A spin-8 Bose gas with collision energies 5, 0, 5, 7, 1, 1, 1, 3, 1: bounds for all particle numbers

N bosons of spin f = 8 share one spatial mode, so each has 17 states. With n_F the number of pairs of total spin F = 0, 2, 4, 6, 8, 10, 12, 14, 16,
H = 5 n₀ + 5 n₄ + 7 n₆ + n₈ + n₁₀ + n₁₂ + 3 n₁₄ + n₁₆.
Bound the ground-state energy E_N for every N, and the energy per pair e = lim 2E_N/N².

Bounds are rounded outwards (lower ones down, upper ones up), and the certificate's constant and x_F terms down. Gaps and percentages come from the printed numbers.

The energy per pair is linear in the fractions x_F of pairs with each F, and any condensate bounds it from above. In one Zeeman state the x_F are squared Clebsch–Gordan coefficients, and the energies are about 1 for |8⟩, 1.968 for |7⟩, 1.502 for |6⟩, 1.391 for |5⟩, 1.340 for |4⟩, 2.431 for |3⟩, 2.506 for |2⟩, 2.027 for |1⟩ and 2.238 for |0⟩. The lowest has x = (0, 0, 0, 0, 0, 0, 0, 0, 1). Among all superpositions of two Zeeman states, the following have the two lowest interior minima. The state √p |6⟩ + √(1 − p) |4⟩ has (419/279) p² + (2867/2139) (1 − p)² + (2854/1395) p(1 − p), which is at most 1.214 at p = 0.399. The state √p |7⟩ + √(1 − p) |5⟩ has (61/31) p² + (647/465) (1 − p)² + (562/279) p(1 − p), which is 2503/1953 ≤ 1.282 at p = 2/7. A search over all 17 amplitudes finds nothing below the best of these, so e ≤ 1.000, with x ≈ (0, 0, 0, 0, 0, 0, 0, 0, 1.000).

For k = 1, …, 16, the rank-k multipole's square, N + 2 Σ R_k(F) n_F with the 6j symbol R_k(F) = 17{8 8 F; 8 8 k}, isn't negative. So G_k = Σ R_k(F) x_F ≥ −1/(N − 1), which tends to 0. Minimizing over the x_F under such conditions bounds e from below. Start from e ≥ 0 at x₂ = 1, and each time impose the violated one that gains most. Only the closest runners-up are named, and bounds come from the unrounded minima.
1. G₅ = (−65208 x₀ − 28457 x₂ + 18326 x₄ + 24409 x₆ − 8844 x₈ − 21593 x₁₀ + 14586 x₁₂ + 5577 x₁₄ + 10816 x₁₆)/65208 is −0.436 there. Imposing G₅ ≥ 0 gives e ≥ 0.661, at x₂ = 102/301 and x₁₂ = 199/301. In its place, G₁₅ (which was −0.18) would give 0.648, G₃ (which was −0.76) would give 0.607 and G₁₂ (which was −0.49) would give 0.590.
2. G₈ = (56810 x₀ − 7475 x₂ − 15755 x₄ + 20065 x₆ − 12219 x₈ + 3133 x₁₀ − 455 x₁₂ + 16393 x₁₄ + 676 x₁₆)/56810 is −0.0499 there. Imposing G₈ ≥ 0 gives e ≥ 0.854, at x₀ ≈ 0.0218, x₂ ≈ 0.2332 and x₁₆ ≈ 0.7450. In its place, G₁₅ (which was −0.059) would give 0.829, G₁₂ (which was −0.10) would give 0.778 and G₁₄ (which was −0.058) would give 0.743.
3. G₁₅ ≈ −x₀ − 0.1754 x₂ + 0.4561 x₄ + 0.3371 x₆ + 0.0952 x₈ + 0.0121 x₁₀ + 0.0006 x₁₂ + 1×10⁻⁵ x₁₄ + 3×10⁻⁸ x₁₆ is −0.0627 there. Imposing G₁₅ ≥ 0 gives e ≥ 0.948, at x₂ ≈ 0.0511, x₈ ≈ 0.0645, x₁₀ ≈ 0.2327 and x₁₆ ≈ 0.6517. In its place, G₁₄ (which was −0.021) would give 0.894.
4. G₉ = (−17480 x₀ + 5175 x₂ + 690 x₄ − 3915 x₆ + 5084 x₈ − 5309 x₁₀ + 5110 x₁₂ + 2761 x₁₄ + 64 x₁₆)/17480 is −0.0344 there. Imposing G₉ ≥ 0 gives e ≥ 0.950, at x₂ ≈ 0.049, x₈ ≈ 0.057, x₁₀ ≈ 0.258, x₁₂ ≈ 0.155 and x₁₆ ≈ 0.481. In its place, G₁₀ (which was −0.046) would give 0.950.
All 16 now hold. As Σ x_F = 1,
5 x₀ + 5 x₄ + 7 x₆ + x₈ + x₁₀ + x₁₂ + 3 x₁₄ + x₁₆ ≥ 0.9506 + 0.19 G₅ + 1.47 G₈ + 3.94 G₁₅ + 0.0543 G₉ + 6.7637 x₀ + 2.6043 x₄ + 4.1428 x₆ + 1.6003 x₁₄,
so for every N, 0.9506 N(N − 1) − 5.6543 N ≤ 2E_N ≤ N(N − 1). This certificate is rounded.

Unrounded, the best condensate has, for k ≤ 8, G₁ ≈ 0.89, G₂ ≈ 0.70, G₃ ≈ 0.49, G₄ ≈ 0.30, G₅ ≈ 0.17, G₆ ≈ 0.079, G₇ ≈ 0.033, G₈ ≈ 0.012. Its excess of 0.0494 over 0.9506 comes from the certificate's terms (multiplier times value in the unrounded state), led by 0.19·0.166 for G₅ (64%) and 1.47·0.0119 for G₈ (35%). The other 1% is rounding and smaller terms.

Any q of the bosons have at least the q-particle ground energy, so that energy per pair also bounds e. It can be taken for the plain H, or after subtracting the best multiples of the G_k.
q | levels | e ≥, plain | e ≥, with G_k | gap | time
2 | 9 | 0.000 | 0.950 | 4.5% | 3 ms
3 | 41 | 0.715 | 0.964 | 3.2% | 0.3 s
4 | 177 | 0.715 | 0.973 | 2.4% | 0.7 s
Gaps are shares of 36/17 − 1.000, the gain over the mean pair energy. So 0.973 ≤ e ≤ 1.000, with the lower bound from the row q = 4, whose own certificate isn't printed.

At finite N, the bounds on E_N are:
N | ≥ (same certificate) | ≥ (linear program at this N) | ≤ (diagonalization) | ≤ (condensate)
4 | −5.7 | 2.0 | 4.3 | 6.0
5 | −4.7 | 4.3 | 10.0 | 10.0
6 | −2.8 | 7.5 | 15.0 | 15.0
8 | 3.9 | 16.4 | 28.0 | 28.0